Four electrons in a row of four wells, in one dimension

Four electrons (ħ = m = 1) move in the continuum on the whole line, in the potential v(x) = −7 exp(−(x + 4.5)²) − 6 exp(−(x + 1.5)²) − 6.5 exp(−(x − 1.5)²) − 6 exp(−(x − 4.5)²). They have the softened Coulomb repulsion w(r) = 1/√(r² + 0.0625). E is the lowest singlet, and E′ the lowest triplet.

Bounds, including those on v and orbital energies, are rounded outwards (lower ones down, upper ones up). Gaps come from the printed numbers.

Cutting the line at ±8 with Neumann conditions can only lower E, and v ≥ −0.001 outside. With one, two, three or four electrons out there, their repulsion dropped and the rest bounded as below, the energy is at least −14.067 − 0.001 = −14.068, −10.059 − 2 × 0.001 = −10.061, −5.326 − 3 × 0.001 = −5.329 or −4 × 0.001 = −0.004. So a lower bound for |x| < 8 holds on the whole line, up to −14.068.

Inside the cuts, orbitals 1 to 4 have energies of at least −5.326, −4.903, −4.476, −4.466. Dropping w gives E ≥ −2 × 5.326 − 2 × 4.903 = −20.458.

A preliminary trial state gives E ≤ −17.67. Bazley's inequality w ≥ P[P(w + c)⁻¹P]⁻¹P − c holds for any projection P and shift c > 0. If P keeps the orbital products with energy under the cutoff −17.67 + 6c, all others stay at or above −17.67, and a finite matrix gives the bound. Projected singly, the pairs in the orbitals (1,1,2,2), even or odd under exchange, would trade means for harmonic means:
pair | number | ⟨w⟩ | 1/⟨1/(w + 0.2)⟩ − 0.2
(1,1) even | 1 | 2.300 | 1.849
(1,2) odd | 3 | 0.168 − 1×10⁻⁶ ≈ 0.168 | 0.168
(1,2) even | 1 | 0.168 + 1×10⁻⁶ ≈ 0.168 | 0.168
(2,2) even | 1 | 2.261 | 1.791
First order is about −20.458 + 2.300 + 3 × 0.168 + 0.168 + 2.261 ≈ −15.225. The cutoff −16.47 keeps 60 singlets and gives −17.691. The best trial state's main configurations in the first eight orbitals have these uncertified weights.
orbitals | energy | in that matrix's lowest state | in the best trial state
(1,2,3,4) | −5.326 − 4.903 − 4.476 − 4.466 = −19.171 | 0.9848 | 0.9881
(1,2,2,3) | −5.326 − 2 × 4.903 − 4.476 = −19.608 | 0.0035 | 0.0032
(1,1,2,4) | −2 × 5.326 − 4.903 − 4.466 = −20.021 | 0.0043 | 0.0024
(1,2,2,4) | −5.326 − 2 × 4.903 − 4.466 = −19.598 | 0.0009 | 0.0013
(1,3,4,4) | −5.326 − 4.476 − 2 × 4.466 = −18.734 | 0.0009 | 0.0010
(1,2,3,3) | −5.326 − 4.903 − 2 × 4.476 = −19.181 | 0.0021 | 0.0008
(1,2,4,4) | −5.326 − 4.903 − 2 × 4.466 = −19.161 | 0.0019 | 0.0008
all others | – | 0.0016 | 0.0024

Rayleigh–Ritz with walls at ±8 gives upper bounds, and gaps are relative to w's effect, 2.78.
c | cutoff | Neumann states | lower | upper | gap | time
0.2 | −16.47 | 60 | −17.691 | −17.676 | 0.54% | 50 ms
0.5 | −14.67 | 153 | −17.6816 | −17.6792 | 0.086% | 80 ms
1 | −11.67 | 614 | −17.68001 | −17.67984 | 0.0061% | 0.28 s
So −17.68001 ≤ E ≤ −17.67984. Removing electrons in turn (the least spin is lowest, by Lieb–Mattis) leaves three electrons in [−14.06659, −14.06656], costing 3.61325 to 3.61345, then two electrons in [−10.05891, −10.05890], costing 4.00765 to 4.00769, then one electron in [−5.32515, −5.32514], costing 4.73375 to 4.73377.

The same method encloses the other states.
state | bound without w (inside the cuts) | main orbitals and weight | lower | upper | minus E
lowest triplet | −20.031 | (1,2,3,4), 99% | −17.67970 | −17.67953 | [0.00014, 0.00048]
lowest quintet | −19.171 | (1,2,3,4), over 99% | −17.678756 | −17.678735 | [0.001084, 0.001275]
The ratio of the quintet's excitation energy to the triplet's lies in [2.2, 9.2].

Other repulsions give:
w | E | E′ − E (≥ 0 by Lieb–Mattis)
0.1/√(r² + 0.0625) | [−19.9428, −19.9333] | [0.2305, 0.2448]
0.25/√(r² + 0.0625) | [−19.252, −19.228] | [0, 0.030]
0.5/√(r² + 0.0625) | [−18.503, −18.453] | [0, 0.051]
1.5/√(r² + 0.0625) | [−16.93826, −16.93791] | [0, 0.00052]